Contact forces on a line: energy bounds for AAABBB with masses 1 : 3

Particles on a continuous line, at zero total momentum, have H = Σpᵢ²/2mᵢ − Σgᵢⱼ δ(xᵢ − xⱼ), with ħ = 1, masses m_A = 1 and m_B = 3, and couplings g_AA = 1, g_AB = 4 and g_BB = 0. Like particles are bosons. Bound the bottom E of the spectrum of AAABBB, and test its stability.

Bounds given as decimals are rounded outwards (lower ones down, upper ones up), and decimal values of ε down. Percentages come from the printed numbers.

Pairs. If the kinetic energy is shared out as Σaᵢⱼpᵢⱼ², with pᵢⱼ conjugate to xᵢ − xⱼ, each attractive pair contributes at least −g²/4a. With μ the reduced mass, the naive a = 1/(10μ) drops the pairs' overall motion, and Hall and Post's a = (mᵢ + mⱼ)/(2μΣm) does not. Their optimized version also mixes spectators' momenta into each pᵢⱼ (particles are numbered alphabetically). Percentages are gaps to the best upper bound, relative to its size.
The attractive pairs AA and AB get a = (1/5, 2/15) and E ≥ 3 × (−5/4) + 9 × (−30) = −1095/4 (182%), or a = (1/6, 2/9) and E ≥ 3 × (−3/2) + 9 × (−18) = −333/2 (72%). With p₁₂ = (p₁ − p₂)/2 and p₁₄ = (p₁ − p₄)/2 − (29/172)(p₂ + p₃) − (51/602)(p₅ + p₆), the shares can be a = (0.092941, 0.32085), rounded down, and E ≥ −120.28 (24%).

Orderings. Cut space into the orderings of the particles, and split each contact's g into shares y and y′ for the two orderings that meet there. In one ordering, give the particles numbers u that step up by y from left to right. Completing the squares |∂ᵢΨ + 2mᵢuᵢΨ|², with Σmu shifted to 0, absorbs those shares and leaves the energy ε = −2[Σmu² − (Σmu)²/Σm], so E ≥ min ε. One choice is y = g/2. Another is Barta's, 2mᵢuᵢ = −∂ᵢ ln ψ for ψ = exp(−Σκᵢⱼ|xᵢ − xⱼ|) with κ = μg, and then ε is ψ's local energy. Mirror images are counted together.
Here κ = 1/2 (AA), 3 (AB) and 0 (BB).
ordering | ε for y = g/2 | 2mu from ψ | its ε
AAABBB | −233/8 | −10, −9, −8, 9, 9, 9 | −163
AABABB | −3443/24 | −10, −9, 3, −2, 9, 9 | −121
AABBAB | −2627/24 | −10, −9, 3, 3, 4, 9 | −115
AABBBA | −659/24 | −10, −9, 3, 3, 3, 10 | −145
ABAABB | −3035/24 | −10, −3, −3, −2, 9, 9 | −85
ABABAB | −274 | −10, −3, −3, 3, 4, 9 | −79
ABABBA | −130 | −10, −3, −3, 3, 3, 10 | −109
ABBAAB | −322/3 | −10, −3, −3, 3, 4, 9 | −79
BAAABB | −833/8 | −9, −4, −3, −2, 9, 9 | −55
BAABAB | −730/3 | −9, −4, −3, 3, 4, 9 | −49
Halving is limited by ABABAB, where u = (0, 2, 4, 6, 8, 10) and E ≥ −2[500 − 66²/12] = −274 (183%). Barta's choice is limited by AAABBB, and gives E ≥ −163 (68%).

Best shares. Maximizing min ε, with y + y′ ≥ g at each contact, is a convex problem, whose solution is rounded here. The last column compares its multipliers with the orderings' probabilities in the best one-term trial state, each rounded so that they add up to 1.
ordering | y | ε | probability
AAABBB | 0.5, 0.5, 4.18, 0, 0 | −99.57 | 0.082 / 0.058
AABABB | 0.5, 3.54, −0.18, 2.1, 0 | −99.66 | 0.094 / 0.077
AABBAB | 0.5, 3.82, 0, 1.9, 0.17 | −99.44 | 0.112 / 0.102
AABBBA | 0.5, 4.04, 0, 0, 3.83 | −99.45 | 0.164 / 0.137
ABAABB | 3.03, 0.46, 0.5, 2.42, 0 | −99.63 | 0.083 / 0.087
ABABAB | 3.22, 0.18, 1.64, 1.58, 0.34 | −99.33 | 0.102 / 0.116
ABABBA | 3.38, −0.04, 2, 0, 3.66 | −99.64 | 0.159 / 0.155
ABBAAB | 3.48, 0, 2.36, 0.5, 0.62 | −99.66 | 0.098 / 0.116
BAAABB | 0.97, 0.5, 0.5, 2.68, 0 | −99.45 | 0.047 / 0.065
BAABAB | 0.78, 0.5, 2, 1.32, 0.52 | −99.48 | 0.059 / 0.087
So E ≥ −99.66, and with six decimals in y, E ≥ −99.53 (2.6%, 0.1 s).

Upper bounds. The state exp(−Σ c × gap between neighbours) is continuous if each rate c depends only on the two groups that the gap separates, and an ordering then has weight Π1/c, as does its mirror image.
Barta's ψ has c = 10 (A|AABBB), 9 (B|AAABB), 19 (AA|ABBB), 13 (AB|AABB), 18 (BB|AAAB), 27 (AAA|BBB) and 16 (AAB|ABB), and the weighted mean of its ε gives E ≤ −90.72. Rates (9, 12, 17, 15, 20, 24, 18) give −96.11, and a sum of six such terms gives −96.97 (8.8 s).

Result. The same method bounds the fragments, whose energies are the break-up thresholds. For the whole cluster, −99.53 ≤ E ≤ −96.97. The thresholds obey E(AABBB) ≥ −58.07, E(AAABB) ≥ −58.00, E(AABB) + E(AB) ≥ −39.95 and E(ABB) + E(AAB) ≥ −28.36, and the rest are no lower than the last, so AAABBB is stable by at least 38.